Ground-state bootstrap of a soft mode with three components

On the whole of ℝ³, with ħ = 1, H = ½(p_x² + p_y² + p_z²) + V and
  V = 0.25(x² + y² + z²) − 0.1(x² + y² + z²)² − 0.25(x²y² + x²z² + y²z²) + 0.1(x² + y² + z²)³ + 3xyz.
Bound the ground energy E₀ on both sides.

Bounds, including derived ones, are rounded outwards (lower ones down, upper ones up). Widths and growth factors come from the printed numbers, and keep two significant digits.

Expanded, V = 0.1x⁶ + 0.3x⁴y² + 0.3x⁴z² + 0.3x²y⁴ + 0.6x²y²z² + 0.3x²z⁴ + 0.1y⁶ + 0.3y⁴z² + 0.3y²z⁴ + 0.1z⁶ − 0.1x⁴ − 0.45x²y² − 0.45x²z² − 0.1y⁴ − 0.45y²z² − 0.1z⁴ + 3xyz + 0.25x² + 0.25y² + 0.25z². The ground state is invariant under (y, z) → (−y, −z), (x, z) → (−x, −z), (y, z) → (z, y) and (x, y) → (y, x). The partial derivatives of V are
  V_x = 0.6x⁵ + 1.2x³y² + 1.2x³z² + 0.6xy⁴ + 1.2xy²z² + 0.6xz⁴ − 0.4x³ − 0.9xy² − 0.9xz² + 3yz + 0.5x
  V_y = 0.6x⁴y + 1.2x²y³ + 1.2x²yz² + 0.6y⁵ + 1.2y³z² + 0.6yz⁴ − 0.9x²y − 0.4y³ − 0.9yz² + 3xz + 0.5y
  V_z = 0.6x⁴z + 1.2x²y²z + 1.2x²z³ + 0.6y⁴z + 1.2y²z³ + 0.6z⁵ − 0.9x²z − 0.9y²z − 0.4z³ + 3xy + 0.5z
Stationarity, ⟨[H, O]⟩ = 0, gives
  O = xp_x: ⟨p_x²⟩ = 0.6⟨x⁶⟩ + 1.2⟨x⁴y²⟩ + 1.2⟨x⁴z²⟩ + 0.6⟨x²y⁴⟩ + 1.2⟨x²y²z²⟩ + 0.6⟨x²z⁴⟩ − 0.4⟨x⁴⟩ − 0.9⟨x²y²⟩ − 0.9⟨x²z²⟩ + 3⟨xyz⟩ + 0.5⟨x²⟩
So E₀ = ⟨ε⟩, with ε = 0.4x⁶ + 1.2x⁴y² + 1.2x⁴z² + 1.2x²y⁴ + 2.4x²y²z² + 1.2x²z⁴ + 0.4y⁶ + 1.2y⁴z² + 1.2y²z⁴ + 0.4z⁶ − 0.3x⁴ − 1.35x²y² − 1.35x²z² − 0.3y⁴ − 1.35y²z² − 0.3z⁴ + 7.5xyz + 0.5x² + 0.5y² + 0.5z².

Every state has ⟨O†O⟩ ≥ 0, and the ground state also has ⟨O†[H, O]⟩ ≥ 0, as O cannot lower its energy. For O = ∂_x + W, with a polynomial W, these are ⟨P⟩ ≥ 0 and ⟨N⟩ ≥ 0, where
  P = xV_x + W² − W_x, N = ½V_xx − 2WV_x + 0.5|∇W|², and likewise in the other variables.

From below:
  O = ∂_x + 0.69x + 0.8yz + 0.33x³ + 0.12xy² + 0.12xz²: P₁ = 0.7089x⁶ + 1.2792x⁴y² + 1.2792x⁴z² + 0.6144x²y⁴ + 1.2288x²y²z² + 0.6144x²z⁴ + 0.528x³yz + 0.192xy³z + 0.192xyz³ + 0.0554x⁴ − 0.7344x²y² − 0.7344x²z² + 0.64y²z² + 4.104xyz − 0.0139x² − 0.12y² − 0.12z² − 0.69
  O = ∂_y + 0.69y + 0.8xz + 0.12x²y + 0.33y³ + 0.12yz²: P₂ = 0.6144x⁴y² + 1.2792x²y⁴ + 1.2288x²y²z² + 0.7089y⁶ + 1.2792y⁴z² + 0.6144y²z⁴ + 0.192x³yz + 0.528xy³z + 0.192xyz³ − 0.7344x²y² + 0.64x²z² + 0.0554y⁴ − 0.7344y²z² + 4.104xyz − 0.12x² − 0.0139y² − 0.12z² − 0.69
  O = ∂_z + 0.69z + 0.8xy + 0.12x²z + 0.12y²z + 0.33z³: P₃ = 0.6144x⁴z² + 1.2288x²y²z² + 1.2792x²z⁴ + 0.6144y⁴z² + 1.2792y²z⁴ + 0.7089z⁶ + 0.192x³yz + 0.192xy³z + 0.528xyz³ + 0.64x²y² − 0.7344x²z² − 0.7344y²z² + 0.0554z⁴ + 4.104xyz − 0.12x² − 0.12y² − 0.0139z² − 0.69
  ε − 0.5P₁ − 0.5P₂ − 0.5P₃ = 0.04555x⁶ + 0.2532x⁴y² + 0.2532x⁴z² + 0.2532x²y⁴ + 0.5568x²y²z² + 0.2532x²z⁴ + 0.04555y⁶ + 0.2532y⁴z² + 0.2532y²z⁴ + 0.04555z⁶ − 0.456x³yz − 0.456xy³z − 0.456xyz³ − 0.3277x⁴ − 0.9356x²y² − 0.9356x²z² − 0.3277y⁴ − 0.9356y²z² − 0.3277z⁴ + 1.344xyz + 0.62695x² + 0.62695y² + 0.62695z² + 1.035
This is 1.01 plus a sum of squares, whose exact Gram blocks have sizes 2, 5, 5 and 5.
Hence E₀ ≥ 1.01.

From above:
  O = ∂_x + 2.6x: N₄ = −3.12x⁶ − 6.24x⁴y² − 6.24x⁴z² − 3.12x²y⁴ − 6.24x²y²z² − 3.12x²z⁴ + 3.58x⁴ + 6.48x²y² + 6.48x²z² + 0.3y⁴ + 0.6y²z² + 0.3z⁴ − 15.6xyz − 3.2x² − 0.45y² − 0.45z² + 3.63
  O = ∂_y + 2.6y: N₅ = −3.12x⁴y² − 6.24x²y⁴ − 6.24x²y²z² − 3.12y⁶ − 6.24y⁴z² − 3.12y²z⁴ + 0.3x⁴ + 6.48x²y² + 0.6x²z² + 3.58y⁴ + 6.48y²z² + 0.3z⁴ − 15.6xyz − 0.45x² − 3.2y² − 0.45z² + 3.63
  O = ∂_z + 2.6z: N₆ = −3.12x⁴z² − 6.24x²y²z² − 6.24x²z⁴ − 3.12y⁴z² − 6.24y²z⁴ − 3.12z⁶ + 0.3x⁴ + 0.6x²y² + 6.48x²z² + 0.3y⁴ + 6.48y²z² + 3.58z⁴ − 15.6xyz − 0.45x² − 0.45y² − 3.2z² + 3.63
  −ε − 0.16N₄ − 0.16N₅ − 0.16N₆ = 0.0992x⁶ + 0.2976x⁴y² + 0.2976x⁴z² + 0.2976x²y⁴ + 0.5952x²y²z² + 0.2976x²z⁴ + 0.0992y⁶ + 0.2976y⁴z² + 0.2976y²z⁴ + 0.0992z⁶ − 0.3688x⁴ − 0.8196x²y² − 0.8196x²z² − 0.3688y⁴ − 0.8196y²z² − 0.3688z⁴ − 0.012xyz + 0.156x² + 0.156y² + 0.156z² − 1.7424
This equals −2.33 + Σ vᵀGv, where the positive pivots of G's Gaussian elimination show that it is a sum of squares:
  v = (z², y², x², 1), G = [0.0992, 0.0882, 0.08599, −0.2245; 0.0882, 0.0992, 0.0882, −0.225; 0.08599, 0.0882, 0.0992, −0.2245; −0.2245, −0.225, −0.2245, 0.5876], pivots ≈ 0.099, 0.021, 0.018, 0.035
  v = (xz², xy², x³, x), G = [0.1146, 0.1, 0.0913, −0.25; 0.1, 0.114, 0.0918, −0.25; 0.0913, 0.0918, 0.0992, −0.234; −0.25, −0.25, −0.234, 0.605], pivots ≈ 0.11, 0.027, 0.021, 0.0019
  v = (yz², y³, x²y, xz, y), G = [0.1136, 0.0918, 0.0976, 0, −0.248; 0.0918, 0.0992, 0.0918, 0, −0.234; 0.0976, 0.0918, 0.114, 0, −0.248; 0, 0, 0, 0.00842, −0.006; −0.248, −0.234, −0.248, −0.006, 0.606], pivots ≈ 0.11, 0.025, 0.023, 0.0084, 0.0021
  v = (z³, y²z, x²z, z), G = [0.0992, 0.092, 0.0915, −0.234; 0.092, 0.114, 0.1, −0.25; 0.0915, 0.1, 0.115, −0.25; −0.234, −0.25, −0.25, 0.605], pivots ≈ 0.099, 0.029, 0.023, 0.0027
Hence E₀ ≤ 2.33.

Give weight 1 to x, y and z and weight 3 to each momentum. Both conditions, for all O up to a total weight, and stationarity, for products of two such O, form a semidefinite program in the moments. Its least and greatest ⟨H⟩ bound E₀, and its duals are checked exactly. The width between the bounds is relative to the zero-point energy, E₀ − min V ≈ 2.60.

constraints | free moments | lower | upper | width | seconds
⟨V⟩ with position moments only | 8 | −1.2550 | none | — | 0.02
weight 3, without ⟨O†[H, O]⟩ ≥ 0 | 8 | 1.04 | none | — | 0.04
weight 3 (23 operators) | 11 | 1.04 | 2.09 | 0.40 | 0.05
weight 4 (47 operators) | 22 | 1.275 | 1.59 | 0.12 | 0.1
weight 5 (86 operators) | 38 | 1.3399 | 1.46 | 0.046 | 0.4
weight 6 (150 operators) | 59 | 1.34640 | 1.3510 | 0.0018 | 1
weight 7 (249 operators) | 92 | 1.3466302 | 1.3466419 | 4.5×10⁻⁶ | 4
weight 8 (393 operators) | 137 | 1.34663195 | 1.34663207 | 4.6×10⁻⁸ | 36

Trial states give E₀ ≤ 1.47 (Hartree product) and E₀ ≤ 1.34663215 (24 oscillator states a variable). The bootstrap's upper bound passes the first at weight 5.

With constraints left out at weight 6, each bound's distance from the opposite end of the best interval, [1.34663195, 1.34663207], grows by the factor in brackets:

restriction | lower | upper
no product of two momenta | 1.34614 (×2.1) | 1.360 (×3.1)
no O above weight 3 mixes three variables | 1.3450 (×7.0) | 1.382 (×8.1)
⟨O†O⟩ only without momenta | 1.15 (×850) | 1.66 (×72)
⟨O†[H, O]⟩ ≥ 0 only to weight 5, stationarity kept | 1.34571 (×4.0) | 1.359 (×2.8)
⟨O†O⟩ only to weight 5 | 1.3442 (×10) | 1.418 (×16)

The same constraints bound other means. The further columns are uncertified.

mean of | certified at weight 6 | a loose optimum at weight 3, without ⟨O†[H, O]⟩ ≥ 0 | Hartree product state
x² | [0.4236, 0.4263] | 0.62 | 0.37
x²y² | [0.1769, 0.1797] | 0.39 | 0.14
x⁴ | [0.4610, 0.4648] | 0.71 | 0.37
p_x² | [0.6887, 0.6924] | 0.73 | 0.69

The covariance of x² and y² is in [−0.0049, 0.0003], which leaves its sign open. O = x − 0.34yz − 0.08x³ − 0.04xy² − 0.04xz² has zero mean, ⟨O[H, O]⟩ ≤ 0.4281 and ⟨O²⟩ ≥ 0.3948, so E₁ − E₀ ≤ 1.085 (diagonalization gives 1.067). The variance of x is at least 0.423, so the dipole sum rule makes its polarizability at least 4 × 0.423² ≥ 0.715.